Casimir bounds for Fe₆Cr₃ as a 9-site fragment of the body-centred cubic lattice

Sites 1, 7, 8 are Cr³⁺ (s = 3/2); sites 2…6, 9 are Fe³⁺ (s = 5/2). H = Σ J Sᵢ·Sⱼ over 14 bonds (model values, cm⁻¹):
J = 20 on 2–5, 4–6
J = 12 on 1–5, 1–6, 2–7, 3–7, 3–8, 4–8, 7–9, 8–9
J = 10 on 3–5, 3–6, 5–9, 6–9
Bound E₀, the lowest of its 2,985,984 energies, by splitting H into solvable pieces.

Bounds, including those in the coupled state's steps, are rounded outwards (lower ones down, upper ones up). Gaps, the slack and its shares come from the printed numbers.

If H is a sum of pieces, E₀ is at least the sum of their lowest eigenvalues. S(A) sums the spins on the sites A, so S(A)² = Σ s(s+1) + 2Σ Sᵢ·Sⱼ. Two such spins of sizes a and b, coupled to c (written a ⊗ b → c), have S(A)·S(B) = [c(c+1) − a(a+1) − b(b+1)]/2. Images are under the 4 symmetries generated by (2 4)(5 6)(7 8) and (3 9).

Minimizing each bond, E₀ ≥ −8×12×(3/2)×(5/2 + 1) − 2×20×(5/2)×(5/2 + 1) − 4×10×(5/2)×(5/2 + 1) = −1204. That would need S₅·S(1,2,3,9) = −5.25 − 3×8.75 = −31.5, below its minimum −25.

A star is a site with some of its neighbours. A linear program shares the couplings among stars:
  6 S₅·S(1,2,3) ≥ −6×(5/2)×(13/2 + 1) = −112.5; likewise S₅·S(1,2,9), S₆·S(1,3,4) and S₆·S(1,4,9)
  12 S₇·S(2,3,9) ≥ −12×(3/2)×(15/2 + 1) = −153; likewise S₈·S(3,4,9)
  4 S₅·S(2,3) ≥ −4×(5/2)×(5 + 1) = −60; likewise S₅·S(2,9), S₆·S(3,4) and S₆·S(4,9)
Pairs in several pieces get their full J: 2×6 = 12 on 1–5; 2×6 + 2×4 = 20 on 2–5; 6 + 4 = 10 on 3–5 (and pairs equivalent by symmetry). So E₀ ≥ −4×112.5 − 2×153 − 4×60 = −996. Bicliques such as S(3,9)·S(5,6,7,8) gain nothing.

Any state's mean energy bounds E₀ from above. A collinear state with 5, 6, 7, 8 down satisfies every bond and gives −2×125 − 4×62.5 − 8×45 = −860. In a coupled state Sᵢ acts as gᵢS(A) (projection theorem), with g = 1 at first. Joining A to B adds the energy K times the product S(A)·S(B), where K = Σ J gᵢgⱼ over the bonds between them:
  Align S(3,4,9) to 15/2: g = 1/3.
  Align S(5,7) to 4: g = 3/8 for s = 3/2 and 5/8 for s = 5/2.
  S(3,4,9) with S₈, 15/2 ⊗ 3/2 → 6: product (42 − 63.75 − 3.75)/2 = −12.75, K = 3×12×(1/3) = 12, energy −153; g scales by (63.75 − 12.75)/42 = 17/14 and −3/14.
  S₁ with S(3,4,8,9), 3/2 ⊗ 6 → 15/2: product (63.75 − 3.75 − 42)/2 = 9, K = 0, energy 0; g scales by (3.75 + 9)/63.75 = 1/5 and 4/5.
  S(1,3,4,8,9) with S₆, 15/2 ⊗ 5/2 → 5: product (30 − 63.75 − 8.75)/2 = −21.25, K = 12×(1/5) + 2×10×(34/105) + 20×(34/105) = 1612/105, energy −6851/21; g scales by (63.75 − 21.25)/30 = 17/12 and −5/12.
  S(1,3,4,6,8,9) with S₂, 5 ⊗ 5/2 → 15/2: product (63.75 − 30 − 8.75)/2 = 12.5, K = 0, energy 0; g scales by (30 + 12.5)/63.75 = 2/3 and 1/3.
  S(1,2,3,4,6,8,9) with S(5,7), 15/2 ⊗ 4 → 7/2: product (15.75 − 63.75 − 20)/2 = −34, K = 12×(17/90)×(5/8) + 20×(1/3)×(5/8) + 12×(1/3)×(3/8) + 2×10×(289/945)×(5/8) + 2×12×(289/945)×(3/8) > 13.65846, energy < −464.387.
So E₀ ≤ −153 − 6851/21 − 464.387 < −943.62, with S = 7/2.

method | certified E₀ | relative gap to −958.33
14 bonds | ≥ −1204.00 | 26%
+ 55 stars | ≥ −996.00 | 3.9%
+ 20 bicliques | ≥ −996.00 | 3.9%
+ mixtures of S(A)², S(B)², S(A)·S(B) (0.3 s) | ≥ −996.00 | 3.9%
SDP, ⟨O†O⟩ ≥ 0 for O linear in the spins (17 moments, <0.1 s) | ≥ −1249.91 | 30%
SDP, O quadratic (264 moments, 0.2 s) | ≥ −958.95 | 0.065%
collinear | ≤ −860.00 | 10%
coupled | ≤ −943.62 | 1.5%
matrix-product state (80 multiplets kept, S = 7/2, 2 s) | ≤ −958.33 | 0

Uncertified ⟨Sᵢ·Sⱼ⟩, averaged over images, in the matrix-product state (coupled state in brackets): −4.07 (−4.13) on 1–5, −7.41 (−6.98) on 2–5, −4.22 (−4.25) on 2–7, −6.56 (−6.69) on 3–5, −4.18 (−4.07) on 3–7. The last split's slack, −958.33 + 996 = 37.67, divides among its pieces by how far their means in that state (from unrounded correlations) exceed their minima:
piece | mean | minimum | share with images
6 S₅·S(1,2,3) | −108.25 | −112.5 | 45%
4 S₅·S(2,3) | −55.87 | −60 | 44%
12 S₇·S(2,3,9) | −150.9 | −153 | 11%